Choosing moments to bound the energy of an open chain of 7 sites in the Hubbard model

The seven sites have one orbital each, and the six bonds are 1–2–…–7. The Hamiltonian is H = −t Σ hᵢⱼ + U Σ nᵢ↑nᵢ↓, where hᵢⱼ = Σσ (c†ᵢσ cⱼσ + h.c.) hops along a bond. Here t = 1 and U = 3, so energies are in units of t.

E₀ is the lowest energy of this finite lattice model with seven electrons. Which of 10 families of constraints raise a lower bound on it most cheaply?

Bounds are rounded outwards (lower ones down, upper ones up). Unless stated otherwise, gaps and percentages come from the printed numbers.

The one-electron levels are ±1.848, ±1.414, ±0.765 and 0, so seven free electrons leave an open shell, with one in the orbital at 0, at a total of −8.05. With the interaction, the best determinant found gives E₀ ≤ −3.626, and a Lanczos vector of spin 1/2 over 1225 determinants gives E₀ ≤ −4.306. Their difference, 0.680, serves as the correlation energy.

A ground state chosen with total Sᶻ = ½ makes the matrix ⟨A†B⟩ positive semidefinite for A, B in any list of operators, and has ⟨A†(Σnᵢ − 7)⟩ = ⟨A†(Sᶻ − ½)⟩ = 0, so the least ⟨H⟩ under these conditions is a lower bound. The first list has 1, cᵢσ, nᵢ, nᵢ↑nᵢ↓, cᵢ↑cᵢ↓, the spins Sᵢ and their adjoints. Averaging over particle–hole conjugation and the symmetry (1↔7, 2↔6, 3↔5) leaves 101 unknown moments, and the bound is −8.055, which up to rounding is no better than dropping the interaction. No state has the optimal moments found. They make site 2 empty, single and double with probabilities p₀ = 0.000, p₁ = 1.000 and p₂ = 0.000, for which Cauchy–Schwarz limits √(⟨h₁₂⟩² + ⟨h₂₃⟩²) to √(8p₁)(√p₀ + √p₂) = 0.00, yet they have √(1.631² + 1.090²) = 1.96.

At site 2 the equations of motion are
  [c₂↑, H] = −c₁↑ − c₃↑ + 3n₂↓c₂↑,
  [n₂↓c₂↑, H] = 3n₂↓c₂↑ − (n₂↓c₁↑ − S⁻₂c₁↓ + c†₁↓c₂↑c₂↓) − (n₂↓c₃↑ − S⁻₂c₃↓ + c†₃↓c₂↑c₂↓).
They suggest some of these 10 candidates, each taken together with adjoints, spin-rotated images and i ↔ j:
- Hubbard operators: nᵢ↓cᵢ↑ on the 7 sites
- bond hops: c†ᵢσ cⱼσ′ on the 6 bonds
- spin-dressed electrons: Sᶻᵢcⱼ↑ + S⁻ᵢcⱼ↓ on the 6 bonds
- charge-dressed electrons: nᵢcⱼ↑ on the 6 bonds
- exchange operators: Sᵢ·Sⱼ on the 6 bonds
- spin twists: Sᵢ×Sⱼ on the 6 bonds
- distant spin dressings: Sᶻᵢcₖ↑ + S⁻ᵢcₖ↓ on the 5 pairs i, k two bonds apart
- distant pairs: cᵢσ cₖσ′ on the 5 pairs i, k two bonds apart
- two-site density matrices: ρ ⪰ 0 on the 6 bonds
- three-site density matrices: ρ ⪰ 0 on the 5 connected triples

Each round tries every candidate left. The table gives the share of the remaining gap that it closes, and in brackets the moments that it adds. Of those that close at least 2% and a third of the round's largest share, the best per added moment is kept. A row ends when its family is kept. We stop after six rounds. Figures for sets whose bounds aren't printed use unrounded values.

candidate | round 1 | round 2 | round 3 | round 4 | round 5 | round 6
Hubbard operators | 90% (33) | 80% (24)
bond hops | 91% (114) | 84% (108) | 28% (108) | 17% (95) | 5% (82) | 15% (68)
spin-dressed electrons | 0% (75) | 44% (66) | 60% (96)
charge-dressed electrons | 64% (70) | 35% (61) | 23% (91) | 11% (133) | 14% (165) | 23% (134)
exchange operators | 0% (39) | 0% (39) | 0% (39) | 0% (39) | 0.2% (34) | 0% (26)
spin twists | 0% (36) | 21% (36) | 0% (36) | 10% (33) | 2% (28) | 2% (22)
distant spin dressings | 0% (54) | 19% (54) | 31% (71) | 38% (120)
distant pairs | 4% (36) | 5% (36) | 0% (31) | 6% (31) | 0% (29) | 0% (26)
two-site density matrices | 50% (9)
three-site density matrices | 89% (242) | 78% (233) | 42% (225) | 31% (191) | 22% (176)

round | added | moments | largest block | seconds for the kept set | E₀ ≥ | gap/correlation energy
1 | two-site density matrices | 110 | 8 | 0.1 | −6.197 | 278%
2 | Hubbard operators | 134 | 8 | 0.06 | −4.678 | 55%
3 | spin-dressed electrons | 230 | 14 | 0.2 | −4.455 | 22%
4 | distant spin dressings | 350 | 19 | 0.2 | −4.399 | 14%
5 | three-site density matrices | 526 | 19 | 0.6 | −4.379 | 11%
6 | bond hops | 594 | 19 | 0.6 | −4.368 | 9.1%

The spin-dressed electrons work together with the two-site density matrices: they raise the bound by under 0.001 in round 1, but by 0.830 in round 2. Once the Hubbard operators are in, the gain from bond hops falls from 1.590 to 0.104. Leaving one family out of the final set multiplies its gap by 1.00 (two-site density matrices), 1.61 (Hubbard operators), 1.82 (spin-dressed electrons), 1.42 (distant spin dressings), 1.44 (three-site density matrices) and 1.18 (bond hops).

Here are some uncertified moments of the optima found, beside the symmetry-averaged trial state's. Some spin correlations are left out.

moment | round 1 | round 2 | round 6 | trial state
⟨n₁↑n₁↓⟩ | 0.073 | 0.076 | 0.091 | 0.094
⟨n₂↑n₂↓⟩ | 0.076 | 0.125 | 0.130 | 0.132
⟨n₃↑n₃↓⟩ | 0.074 | 0.110 | 0.121 | 0.123
⟨n₄↑n₄↓⟩ | 0.074 | 0.115 | 0.129 | 0.134
⟨h₁₂⟩ | 1.241 | 1.278 | 1.320 | 1.358
⟨h₂₃⟩ | 1.387 | 1.073 | 0.960 | 0.926
⟨h₃₄⟩ | 1.251 | 1.093 | 1.124 | 1.117
⟨S₁·S₂⟩ | – | – | −0.425 | −0.442
⟨S₂·S₃⟩ | – | – | −0.234 | −0.211
⟨S₃·S₄⟩ | – | – | −0.311 | −0.298

The mean occupations per one-electron orbital, each rounded on its own, are:

level | round 1 | round 2 | round 6 | trial state
−1.848 | 1.996 | 1.929 | 1.884 | 1.885
−1.414 | 1.909 | 1.872 | 1.849 | 1.846
−0.765 | 1.983 | 1.645 | 1.743 | 1.744
0.000 | 1.000 | 1.000 | 1.000 | 1.000
0.765 | 0.017 | 0.355 | 0.257 | 0.256
1.414 | 0.091 | 0.128 | 0.151 | 0.154
1.848 | 0.004 | 0.071 | 0.116 | 0.115

With the multipliers checked in interval arithmetic, the families kept give −4.368 ≤ E₀ ≤ −4.306. For other values of U, here is the bracket with the first list and Hubbard operators, and the share of it that one more family closes.

U | −8 | −2 | 1 | 2 | 4 | 8 | 16
E₀ ≤ | −27.518 | −11.956 | −6.512 | −5.267 | −3.583 | −2.048 | −1.067
E₀ ≥ | −28.603 | −12.271 | −6.601 | −5.518 | −4.035 | −2.482 | −1.339
bond hops | 23% | 31% | 17% | 26% | 21% | 10% | 5%
spin-dressed electrons | 28% | 25% | 58% | 61% | 60% | 58% | 58%
charge-dressed electrons | 47% | 43% | 36% | 28% | 22% | 15% | 10%
exchange operators | 0% | 0% | 0% | 0% | 0% | 0% | 0%
spin twists | 0% | 0% | 0% | 0% | 0% | 0% | 0%
distant spin dressings | 14% | 26% | 40% | 36% | 30% | 20% | 9%
distant pairs | 0% | 0% | 0% | 0% | 0% | 0% | 0%
two-site density matrices | 51% | 13% | 1% | 2% | 3% | 4% | 2%
three-site density matrices | 83% | 66% | 32% | 39% | 48% | 64% | 78%